31 particles with the screened vortex repulsion K₀(2r) in a periodic 2D cell

31 identical classical particles lie in a periodic cell of area 31, which is a 60° rhombus. They and their images interact by v(r) = K₀(2r). Enclose e₀, the least value of the energy per particle e.

Bounds, including the one on the difference from the infinite crystal, are rounded outwards (lower ones down, upper ones up). Gaps come from the printed bounds.

The edges are 5.983, 5.983, and the wave exp(2πik·x) with indices (n₁ n₂) has k² = q/26.847, where q = n₁² + n₂² − n₁n₂. Take Ewald's split v = s + w with s = ∫ exp(−τr²) exp(−1/τ) dτ/(2τ) over τ > π, and let a hat denote the Fourier transform. Then e = b + ½ Σ s(r) + ½ Σ m ŵ(k). The first sum is over a particle's partners and images, averaged over particles, and the second over k ≠ 0, with m = |Σ exp(2πik·x)|²/961. The constant is b = [ŵ(0) − w(0)]/2 = 0.3557348741. Both sums are nonnegative, so e₀ ≥ 0.3557.

A Bravais lattice fits if its reciprocal basis has integer indices with determinant ±31. The best found are:
basis | q | first three r (partners) | ½ Σ s | ½ Σ m ŵ | e, at most
(1 6) (6 5) | 31, 31 | 1.075 (6), 1.861 (6), 2.149 (6) | 0.0068520850 | 0.0073513677 | 0.369938327
(1 5) (7 4) | 21, 37 | 0.884 (2), 1.174 (2), 1.266 (2) | 0.01165 | 0.01271 | 0.3801
(3 5) (5 −2) | 19, 39 | 0.841 (2), 1.205 (2), 1.351 (2) | 0.0150 | 0.0165 | 0.3873
(1 4) (8 1) | 13, 57 | 0.696 (2), 1.392 (2), 1.457 (2) | 0.0387 | 0.0434 | 0.4379
None of 304 numerical descents beats the first.

Following Delsarte and Yudin, move a function g(x) = Σ g_k cos(2πk·x)/31 from the first sum to the second. Both stay nonnegative if g lies below s summed over images and g_k ≥ −ŵ(k), and the bound rises by [g₀ − g(0)]/2. Linear programs find g, and Taylor bounds on boxes prove the inequality. Gaps are relative to the 0.0142 between b and the upper bound. Unused waves have g_k = 0, so their ½ Σ m ŵ is dropped, which is listed for the best trial on the same scale. The relaxed (dual) optimum can give an unused wave an impossible m ≤ −0.002, and the first with k² < 5.5 is named.
q up to | waves | lower bound | gap | dropped | violated | seconds
9 | 36 | 0.3581 | 83% | 52% | m(4 2) = −0.22 | 0.2
16 | 60 | 0.36129 | 61% | 52% | m(5 3) = −0.22 | 0.2
28 | 108 | 0.36254 | 52% | 52% | m(6 6) = −0.088 | 0.2
57 | 210 | 0.3699248 | 0.095% | under 0.1% | m(9 5) = −0.025 | 0.8 (second of two passes)
84 | 312 | 0.36993635 | 0.014% | under 0.1% | – | 3.4
133 | 498 | 0.369938253 | 0.00052% | under 0.1% | – | 0.3 (second of two passes)
So 0.369938253 ≤ e₀ ≤ 0.369938327. The smallest gaps also reflect the solver's tolerance, which tightens from row to row.

Some waves of the best certificate, with m averaged over those related by symmetry (uncertified; 0 means zero within the solvers' tolerance):
indices | number | q | k | ŵ | ŵ + g_k | m, relaxed | m, trial
(1 1) | 6 | 1 | 0.193 | 0.743 | 0.752 | 0 | 0
(2 1) | 6 | 3 | 0.334 | 0.382 | 0.385 | 0 | 0
(2 2) | 6 | 4 | 0.386 | 0.290 | 0.290 | 0 | 0
(3 2) | 12 | 7 | 0.511 | 0.141 | 0.136 | 0 | 0
(3 3) | 6 | 9 | 0.579 | 0.0925 | 0.0852 | 0 | 0
(4 2) | 6 | 12 | 0.669 | 0.0518 | 0.0430 | 0 | 0
(4 3) | 12 | 13 | 0.696 | 0.0432 | 0.0344 | 0 | 0
(4 4) | 6 | 16 | 0.772 | 0.0255 | 0.0166 | 0 | 0
(5 3) | 12 | 19 | 0.841 | 0.0155 | 0.00756 | 0 | 0
(5 4) | 12 | 21 | 0.884 | 0.0112 | 0.00415 | 0 | 0
(5 5) | 6 | 25 | 0.965 | 0.00601 | 0.00060 | 0 | 0
(6 3) | 6 | 27 | 1.003 | 0.00444 | 2.4×10⁻⁶ | 0 | 0
(6 4) | 12 | 28 | 1.021 | 0.00382 | 8.1×10⁻⁷ | 0 | 0
(6 5) | 12 | 31 | 1.075 | 0.00245 | 0 | 0.50 | 0.50
(6 6) | 6 | 36 | 1.158 | 0.00119 | 1.5×10⁻⁶ | 0 | 0
(7 4) | 12 | 37 | 1.174 | 0.00103 | 1.6×10⁻⁶ | 0 | 0
(7 5) | 12 | 39 | 1.205 | 0.000776 | 8.6×10⁻⁶ | 0 | 0
(7 6) | 12 | 43 | 1.266 | 0.000444 | 0.00029 | 0 | 0

The infinite triangular crystal has e = 0.369938327. The trial matches that, and nothing in this cell is more than 7.4×10⁻⁸ lower.